Ranking eight arrangements of two electrons on charges 1, 1, 1 and 1/2 at R = 2 bohr

Two electrons (three for doublets and quartets) move in the continuum around fixed charges Z = 1, 1, 1 and 1/2. In atomic units Ĥ is the sum of h = −∇²/2 − ΣZ/r for each electron and the Coulomb energies among the electrons and among the centres. With R = 2, the shapes are:
(a) X(1), X(2), X(3) and X(4) lie on a line in that order, with spacing R, with charges (1, 1, 1, 1/2) (C∞v)
(b) X(1), X(2), X(3) and X(4) lie on a line in that order, with spacing R, with charges (1, 1, 1/2, 1) (C∞v)
(c) X(2), X(3) and X(4) form an equilateral triangle, at a distance R from X(1) at its centre, with charges (1, 1, 1, 1/2) (C2v, in the yz plane)
(d) X(2), X(3) and X(4) form an equilateral triangle, at a distance R from X(1) at its centre, with charges (1/2, 1, 1, 1) (D3h)
(e) X(1), X(2), X(3) and X(4) go round a square of side R, with charges (1, 1, 1, 1/2) (C2v, in the yz plane)
(f) X(1), X(2), X(3) and X(4) form a regular tetrahedron of edge R, with charges (1, 1, 1, 1/2) (C3v)
(g) X(1), X(2), X(3) and X(4) go round a rhombus of side R, whose angle at X(1) is 60°, with charges (1, 1, 1, 1/2) (C2v, in the yz plane)
(h) X(1), X(2), X(3) and X(4) go round a rhombus of side R, whose angle at X(1) is 60°, with charges (1, 1, 1/2, 1) (C2v, in the yz plane)
How are their lowest singlets, triplets, doublets and quartets ordered?

Bounds are rounded outwards (lower ones down, upper ones up). Widths come from the printed bounds.

Each shape's own Coulomb energy, and certified bounds on its lowest one-electron levels, are:

shape | centres' energy | lower bounds on the levels of h
(a) | (1/2)/2 + 2·1/2 + (1/2)/4 + 1/4 + (1/2)/6 ≈ 1.708 | 1σ −1.6646, 2σ −1.3446, 3σ −1.0091
(b) | 2·(1/2)/2 + 1/2 + (1/2)/4 + 1/4 + 1/6 ≈ 1.542 | 1σ −1.5229, 2σ −1.2381, 3σ −1.0407
(c) | (1/2)/2 + 2·1/2 + 2·(1/2)/3.464 + 1/3.464 ≈ 1.827 | 1a₁ −1.7644, 1b₂ −1.3247, 2a₁ −1.1412
(d) | 3·(1/2)/2 + 3·1/3.464 ≈ 1.616 | 1a₁′ −1.5477, 1e′ −1.2268, 1a₂″ −0.8586
(e) | 2·(1/2)/2 + 2·1/2 + (1/2)/2.828 + 1/2.828 ≈ 2.030 | 1a₁ −1.8514, 1b₂ −1.3869, 2a₁ −1.2680
(f) | 3·(1/2)/2 + 3·1/2 = 2.25 | 1a₁ −2.0054, 1e −1.3447, 2a₁ −1.1425
(g) | 3·(1/2)/2 + 2·1/2 + 1/3.464 ≈ 2.039 | 1a₁ −1.8527, 1b₂ −1.4127, 2a₁ −1.1844
(h) | 2·(1/2)/2 + 3·1/2 + (1/2)/3.464 ≈ 2.144 | 1a₁ −1.9466, 2a₁ −1.3490, 1b₂ −1.3288

The electrons' repulsion is positive, so filling those levels gives a lower bound, called bare. Bazley's bound restores part of the repulsion, by the Cauchy–Schwarz inequality 1/r₁₂ ≥ (Q r₁₂ Q)⁻¹ on a set Q of orbital pairs. Correlated Gaussians give the upper bound. If that lies below Bazley's bound ρ on the next level of the same symmetry (or a later one, if several are treated together), their residual, weighted by the inverse kinetic energy, gives a third lower bound (Temple and Lehmann). The lowest singlet has no node and so is totally symmetric, while for other spins the lower bounds are taken over every symmetry and Gaussians are tried in the likeliest. The leading configurations' weights are uncertified. Energies below include the centres' own, unrounded. Each enclosure's width is divided by the difference between the table's highest and lowest upper bounds, and braces group chains of overlapping enclosures.

singlet | lowest found | bare | Bazley | best enclosure | width
(a) | ¹Σ⁺ (1σ)² 86% | −1.621 | −1.102 | [−1.0875136, −1.0874556] | 0.045%
(b) | ¹Σ⁺ (1σ)² 62% | −1.505 | −1.013 | [−1.004421, −1.004256] | 0.13%
(c) | ¹A₁ (1a₁)² 91% | −1.702 | −1.139 | [−1.1187901, −1.1187759] | 0.011%
(d) | ¹A₁′ (1a₁′)² 91% | −1.480 | −1.029 | [−1.01691946, −1.01691176] | 0.0060%
(e) | ¹A₁ (1a₁)² 93% | −1.673 | −1.118 | [−1.1013626, −1.1013463] | 0.013%
(f) | ¹A₁ (1a₁)² 95% | −1.761 | −1.158 | [−1.13203738, −1.13202979] | 0.0059%
(g) | ¹A₁ (1a₁)² 92% | −1.667 | −1.104 | [−1.0867064, −1.0866923] | 0.011%
(h) | ¹A₁ (1a₁)² 94% | −1.749 | −1.154 | [−1.1327588, −1.1327419] | 0.013%

So (h) < (f) < (c) < (e) < (a) < (g) < (d) < (b), with (h) the lowest of these by at least 0.00070452. Of 28 comparisons with the upper bounds, the bare bounds settle 0, Bazley's 22 and the best 28. Without the centres' energy the order is (f) < (h) < (e) < (g) < (c) < (a) < (d) < (b).

triplet | lowest found | bare | Bazley | best enclosure | width
(a) | ³Σ⁺ 1σ 2σ 97% | −1.301 | −0.965 | [−0.9596512, −0.9596071] | 0.015%
(b) | ³Σ⁺ 1σ 2σ 94% | −1.220 | −0.952 | [−0.9492025, −0.9491535] | 0.017%
(c) | ³B₂ 1a₁ 1b₂ 97% | −1.262 | −0.891 | [−0.88488171, −0.88487279] | 0.0030%
(d) | ³E′ 1a₁′ 1e′ 98% | −1.159 | −0.835 | [−0.8284872, −0.8284584] | 0.0098%
(e) | ³B₂ 1a₁ 1b₂ 98% | −1.208 | −0.818 | [−0.8128540, −0.8128422] | 0.0040%
(f) | ³E 1a₁ 1e 98% | −1.101 | −0.677 | [−0.6649308, −0.6648683] | 0.021%
(g) | ³B₂ 1a₁ 1b₂ 98% | −1.227 | −0.848 | [−0.84250208, −0.84249298] | 0.0031%
(h) | ³A₁ 1a₁ 2a₁ 98% | −1.152 | −0.742 | [−0.7352986, −0.7352633] | 0.012%

So (a) < (b) < (c) < (g) < (d) < (e) < (h) < (f), with (a) the lowest of these by at least 0.0104046. Of 28 comparisons with the upper bounds, the bare bounds settle 0, Bazley's 28 and the best 28. Without the centres' energy the order is (f) < (g) < (h) < (e) < (c) < (a) < (b) < (d).

doublet | lowest found | bare | Bazley | best enclosure | width
(a) | ²Σ⁺ | −2.966 | −1.699 | [−1.6864, −1.6661] | 18%
(b) | ²Σ⁺ | −2.743 | −1.666 | [−1.6574, −1.6453] | 11%
(d) | ²E′ | −2.707 | −1.574 | [−1.55974, −1.55170] | 7.0%
(e) | ²B₂ | −3.060 | −1.658 | [−1.6497, −1.6262] | 21%
(f) | ²E | −3.106 | −1.616 | [−1.616, −1.5694] | 41%
(g) | ²B₂ | −3.080 | −1.693 | [−1.66609, −1.66142] | 4.1%
(h) | ²A₁ | −3.098 | −1.646 | [−1.646, −1.6118] | 30%

No doublet was sought for (c). For the others (a) < (g) < {(b), (e), (h), (f)} < (d), with (a) the lowest of these by at least 0.00001. Within braces, (b) and (e) lie below (f). Of 21 comparisons with the upper bounds, the bare bounds settle 0, Bazley's 14 and the best 17. Without the centres' energy the order is (f) < (h) < (g) < (e) < (a) < (b) < (d).

quartet | lowest found | bare | Bazley | best enclosure | width
(a) | ⁴Σ⁺ | −2.310 | −1.350 | [−1.350, −1.3324] | 7.1%
(b) | ⁴Σ⁺ | −2.261 | −1.413 | [−1.41007, −1.40239] | 3.1%
(d) | ⁴A₂′ | −2.386 | −1.459 | [−1.446513, −1.446059] | 0.18%
(e) | ⁴B₂ | −2.476 | −1.327 | [−1.327, −1.3147] | 5.0%
(f) | ⁴A₂ | −2.445 | −1.222 | [−1.20810, −1.19881] | 3.8%
(g) | ⁴B₂ | −2.412 | −1.290 | [−1.2852, −1.2747] | 4.2%
(h) | ⁴B₂ | −2.481 | −1.277 | [−1.277, −1.2609] | 6.5%

No quartet was sought for (c). For the others (d) < (b) < (a) < (e) < {(g), (h)} < (f), with (d) the lowest of these by at least 0.035989. Of 21 comparisons with the upper bounds, the bare bounds settle 0, Bazley's 20 and the best 20. Without the centres' energy the order is (f) < (h) < (e) < (g) < (d) < (a) < (b).